Boundary terms in a cluster bound for the Hubbard model of poly(1,3-cyclobutadienylene ethynylene)

An infinite chain of C6H2 units is modelled by one π orbital on each of the sites A, B, C, D, E, F (carbon). Each cell's bonds, with the far end's cell offset in brackets, are of three types:
  α: E–F, with t = 3
  β: A–B, A–D, B–C, C–D, with t = 2.4
  γ: C–E, F–A(1), with t = 2.2
Coordination numbers are 3 for A and C, and 2 for B, D, E and F.

  H = −Σ_bonds t T_ij + Σ_sites (U/2) q_i²,

with T_ij = Σ_σ (c†_iσ c_jσ + h.c.) and q_i = n_i − 1. Here U = 4. Energies are in eV. There is n = 1 electron per site, and e is the ground-state energy per site.

Take the cluster A0 B0 C0 D0 E0 F0, with sites numbered 1 to 6 in that order. Sites are named by position, so B1 is site B of cell 1. Which equalities between the means of equivalent operators raise its lower bound on e most, starting from equal weights?

Bounds are rounded outwards (lower ones down, upper ones up). Gaps and percentages come from the printed numbers.

Averaging a ground state over the lattice's symmetries keeps its energy and gives equivalent terms equal means. The equivalent sites are A ~ C, B ~ D and E ~ F. So if a cluster operator h has the same total coefficient, for each type of term, as one cell of H, then 6e = ⟨h⟩, which is at least the lowest level λ of h over all sectors of particle number and Sᶻ. Particle–hole symmetry makes a chemical potential unnecessary. A cluster's means refer to the lowest state of h, or to a mixture if there are several. The cluster has the bonds α 56, β 12 14 23 34, γ 35. Equal weights give
  h = −3 T_56 − 2.4(T_12 + T_14 + T_23 + T_34) − 4.4 T_35 + 2(q_1² + q_2² + q_3² + q_4² + q_5² + q_6²),
and e ≥ −2.4789. The largest sector has 400 states. Some of the means that should agree are (uncertified)
  q_1² 0.318, q_3² 0.394;
  q_5² 0.419, q_6² 0.242;
  T_12 1.115, T_23 0.685.

Upper bounds come from trial states. Uncorrelated sites, filled at random so as to minimize just the on-site terms, have energy 0. A Hartree–Fock state in a doubled cell (local spins up to 0.31, hardly any net spin) gives e ≤ −2.1601. Matrix-product states of bond dimension 16, 40 and 100 give e ≤ −2.2295, −2.2357 and −2.2373. A gap is the distance from a lower bound to −2.2373, relative to the energy 2.2373 gained over the uncorrelated sites.

If operators O₁ and O₂ are equivalent in the lattice, a multiple of O₁ − O₂ may be added to h, and the best one forces ⟨O₁⟩ = ⟨O₂⟩. Below, operators are averaged over the permutations generated by (2 4). We write S_i for the spin at i, X_ij = Σ_σ (c†_iσ c_jσ + h.c.)(n_i,−σ − ½), Y_ij = Σ_σ (c†_iσ c_jσ + h.c.)(n_i,−σ − n_j,−σ)², S_ij = ½ c†_i σ c_j + h.c. (σ being the Pauli matrices) and R_kij = c†_k↑ c†_k↓ (c_i↓ c_j↑ + c_j↓ c_i↑) + h.c. For the five types of operator whose means disagree most, among simple ones on up to three orbitals, imposing just the most violated relation gives
  Y_12 − Y_23, with mean 0.482: e ≥ −2.4098;
  T_12 − T_23, with mean 0.430: e ≥ −2.4408;
  q_3² T_12 − q_1² T_23, with mean 0.246: e ≥ −2.4070;
  q_5² − q_6², with mean 0.177: e ≥ −2.4329;
  q_3 T_24 − q_1 T_24, with mean 0.160: e ≥ −2.4504.
Each step below makes such trials and keeps the best, reoptimizing all coefficients. An arrow is a translation, and ~ another symmetry.
step | O₁ | O₂ | their sites | ⟨O₁⟩, ⟨O₂⟩ before | both after | lower bound | its rise as a share of the starting gap
1 | q_3² T_12 | q_1² T_23 | C0 A0 B0 ~ A0 B0 C0 | 0.418, 0.172 | 0.323 | −2.4070 | 30%
2 | Y_12 | Y_23 | A0 B0 ~ B0 C0 | 0.936, 0.608 | 0.622 | −2.3727 | 14%
3 | q_5² | q_6² | E0 ~ F0 | 0.411, 0.309 | 0.389 | −2.3581 | 6.0%
4 | S_3·S_24 | S_1·S_24 | C0 B0 D0 ~ A0 B0 D0 | −0.183, −0.229 | −0.140 | −2.3577 | 0.2%
5 | q_3² | q_1² | C0 ~ A0 | 0.384, 0.375 | 0.382 | −2.3575 | 0.1%
6 | T_12 | T_23 | A0 B0 ~ B0 C0 | 0.924, 0.916 | 0.920 | −2.3569 | 0.2%
7 | R_124 | R_324 | A0 B0 D0 ~ C0 B0 D0 | 0.192, 0.184 | 0.187 | −2.3564 | 0.2%
8 | X_13 | X_31 | A0 C0 ~ C0 A0 | 0.067, 0.064 | 0.065 | −2.3563 | 0.04%
9 | q_2² T_14 | q_2² T_34 | B0 A0 D0 ~ B0 C0 D0 | 0.161, 0.157 | 0.159 | −2.3562 | 0.04%

Steps 1, 2, 4, 7, 8 and 9 bring in operators that h did not contain. Rounded to three decimals, the final certificate adds to h
  0.026(q_3² T_12 − q_1² T_23) + 0.128(Y_12 − Y_23) + 1.692(q_5² − q_6²) − 0.344(S_3·S_24 − S_1·S_24) + 2.081(q_3² − q_1²) + 1.249(T_12 − T_23) + 0.515(R_124 − R_324) + 0.333(X_13 − X_31) + 0.211(q_2² T_14 − q_2² T_34).
With 0, 1, 2, … electrons the lowest levels are about 12.00, 1.84, −6.45, −10.19, −13.14, −14.137, −14.137, −14.137, −13.14, −10.19, −6.45, 1.84, 12.00. The proved minimum gives e ≥ −14.1371/6 ≥ −2.3562.

Optimizing the weights of H's terms imposes 3 relations and gives −2.3669. Whole families, with P_ij = c†_i↑ c†_i↓ c_j↓ c_j↑ + h.c., add to that:
family | more relations | lower bound | share of that gap closed
+ S_k·S_ij | 1 | −2.3591 | 6.0%
+ q_k² S_i·S_j | 3 | −2.3596 | 5.6%
+ q_i² q_j² | 1 | −2.3602 | 5.2%
+ Y_ij | 1 | −2.3603 | 5.1%
+ S_i·S_j | 1 | −2.3622 | 3.6%
+ P_ij | 1 | −2.3631 | 2.9%
+ R_kij | 1 | −2.3632 | 2.9%
+ q_i q_j | 1 | −2.3636 | 2.5%
+ q_k T_ij | 1 | −2.3637 | 2.5%
+ q_k² T_ij | 2 | −2.3656 | 1.0%
+ X_ij | 1 | −2.3664 | 0.4%
+ the families on up to two orbitals together | 6 | −2.3564 | 8.1%
+ the families on up to three orbitals together | 14 | −2.3561 | 8.3%
The first eight families' largest mismatches at the optimized weights are S_1·S_24 0.133 against S_3·S_24 −0.051; q_2² S_3·S_4 −0.031 against q_2² S_1·S_4 −0.062; q_1² q_2² 0.170 against q_2² q_3² 0.140; Y_12 0.858 against Y_23 0.702; S_2·S_3 −0.204 against S_1·S_2 −0.277; P_12 0.102 against P_23 0.088; R_124 0.205 against R_324 0.176; q_2 q_3 −0.088 against q_1 q_2 −0.102.
The last row took 0.3 s from a warm start, and the nine chosen relations reach 99.9% of its gain over their starting point.

The gap 0.1188 of the best bound splits among the terms of H by the difference of their uncertified means:
term | coefficient per site | mean in the bound | in the best trial state | part of the gap
q_i² on A and C | 2/3 | 0.3830 | 0.3757 | −0.005
q_i² on B and D | 2/3 | 0.2811 | 0.2704 | −0.007
q_i² on E and F | 2/3 | 0.3878 | 0.3866 | −0.001
T_ij on α bonds | −0.5 | 1.4560 | 1.4745 | −0.009
T_ij on β bonds | −1.6 | 0.9203 | 0.9190 | 0.002
T_ij on γ bonds | −11/15 | 1.1684 | 0.9793 | 0.139

Result: −2.3561 ≤ e ≤ −2.2373 eV, a gap of 5.3%. The lower bound comes from adding the families on up to three orbitals together, by a separate certificate that is not shown. The best mean-field energy found, −2.1601, is too high by 0.0772 to 0.1960.